A particle in a polyiamond of 15 triangles

·· ▼A ▲B ▼C ▲D ··
▼E ▲F ▼G ▲H ▼I ▲J
▲K ▼L ▲M ▼N ▲O ··

These equilateral triangles of side 1 are joined along their common edges. Bound the lowest eigenvalue λ₁ of the continuum −∇² with hard walls. How much must be known about the higher levels?

Bounds are rounded outwards (lower ones down, upper ones up), and the tabulated levels μ are rounded down and Ritz values up. Gaps come from the printed bounds.

The area is 15√3/4, so Faber–Krahn gives λ₁ ≥ 2.797. Along the three lattice directions, chord lengths ℓ are at most (3, 3, 3) in G, H and N; (3, 3, 2) in B, F, I, L and M; (3, 2, 2) in C and D. Each chord costs at least π²/ℓ², |∇ψ|² is 2/3 of the three squared derivatives' sum, and no triangle, listed or not, has a smaller Σ1/ℓ² than the first, so λ₁ ≥ (2π²/3)(1/9 + 1/9 + 1/9) ≥ 2.193.

Crouzeix–Raviart functions are linear on each triangle and match only at edge midpoints. Their lowest level μ obeys μu = 16u − 4s, where s sums u over the other edges of an edge's two triangles. By Collatz–Wielandt, the largest s/u for any positive u on the 16 inner edges bounds μ from below:

edge | u | s | s/u ≤
AB | 37 | 43 + 79 = 122 | 3.298
BC | 43 | 37 + 79 + 26 = 142 | 3.303
BG | 79 | 37 + 43 + 85 + 96 = 261 | 3.304
CD | 26 | 43 + 42 = 85 | 3.270
DI | 42 | 26 + 76 + 36 = 138 | 3.286
EF | 45 | 85 + 62 = 147 | 3.267
FG | 85 | 79 + 45 + 62 + 96 = 282 | 3.318
FL | 62 | 45 + 85 + 32 + 43 = 205 | 3.307
GH | 96 | 79 + 85 + 76 + 78 = 318 | 3.313
HI | 76 | 42 + 96 + 78 + 36 = 252 | 3.316
HN | 78 | 96 + 76 + 48 + 38 = 258 | 3.308
IJ | 36 | 42 + 76 = 118 | 3.278
KL | 32 | 62 + 43 = 105 | 3.282
LM | 43 | 62 + 32 + 48 = 142 | 3.303
MN | 48 | 78 + 43 + 38 = 159 | 3.313
NO | 38 | 78 + 48 = 126 | 3.316

So μ ≥ 16 − 4×282/85 = 232/85, from FG. Liu's bound 1/λ₁ ≤ 1/μ + (0.1893h)² allows for what such functions miss on triangles of side h. With h = 1 it gives λ₁ ≥ 2.486. From above, take a continuous piecewise linear ψ with these values on the lattice with h = 1/2, where dots lie on the wall:

     ·   ·   ·   ·   ·
       ·   5   9   7   ·
 ·   ·   ·  14  15   9   ·
   ·   5  14  19  14   5   ·
     ·  11  17  14   ·   ·   ·
   ·   4   9  10   5   ·
 ·   ·   ·   ·   ·   ·   ·

With Σψ² = 2288 and Σψψ′ = 5261 over neighbouring pairs, λ₁ ≤ 32(6864 − 5261)/(6864 + 5261) ≤ 4.231. On finer meshes, the same two methods give:

h | edges | μ | lower | upper | gap/upper | time
1/2 | 77 | 3.300 | 3.205 | 4.221 | 24% | 9 ms
1/4 | 334 | 3.510389 | 3.483 | 3.843 | 9.4% | 20 ms
1/8 | 1388 | 3.5947 | 3.587 | 3.724 | 3.7% | 40 ms
1/16 | 5656 | 3.629 | 3.627 | 3.682 | 1.5% | 0.3 s (also bounding λ₂ to λ₅)

The finest mesh also proves λ₂ ≥ ρ = 7.55. For a normalized trial state u of energy Λ < ρ and a field σ with div σ = −Λu, let η² = ∫|σ − ∇u|². Lehmann–Goerisch gives 1/λ₁ ≤ 1/Λ + ρη²/(Λ²(ρ − Λ)).

degree | triangles | η² | lower | upper Λ | gap/upper | time
2 | 60 | 0.098 | 3.53 | 3.723 | 5.2% | 10 ms
4 | 60 | 0.0255 | 3.620 | 3.6699 | 1.4% | 20 ms
2 | 120, graded | 0.015 | 3.638 | 3.6673 | 0.80% | 20 ms
4 | 180, graded | 0.00012 | 3.65399 | 3.654231 | 0.0066% | 40 ms

Keep degree 4 without grading, whose lowest Ritz values are 3.670, 7.576, 10.35 and 13.62. With n states, ρ must bound level n + 1 and exceed the n-th of these.

n | source of ρ | ρ | λ₁ ≥ | gap/3.670
1 | two equal discs (Krahn–Szegő) | 5.59 | 3.597 | 2.0%
1 | h = 1/2 | 6.76 | 3.614 | 1.5%
1 | h = 1/4 | 7.34 | 3.619 | 1.4%
1 | h = 1/16 | 7.55 | 3.620 | 1.4%
2 | h = 1/16 | 10.1 | 3.630 | 1.1%
4 | h = 1/16 | 14.8 | 3.636 | 0.93%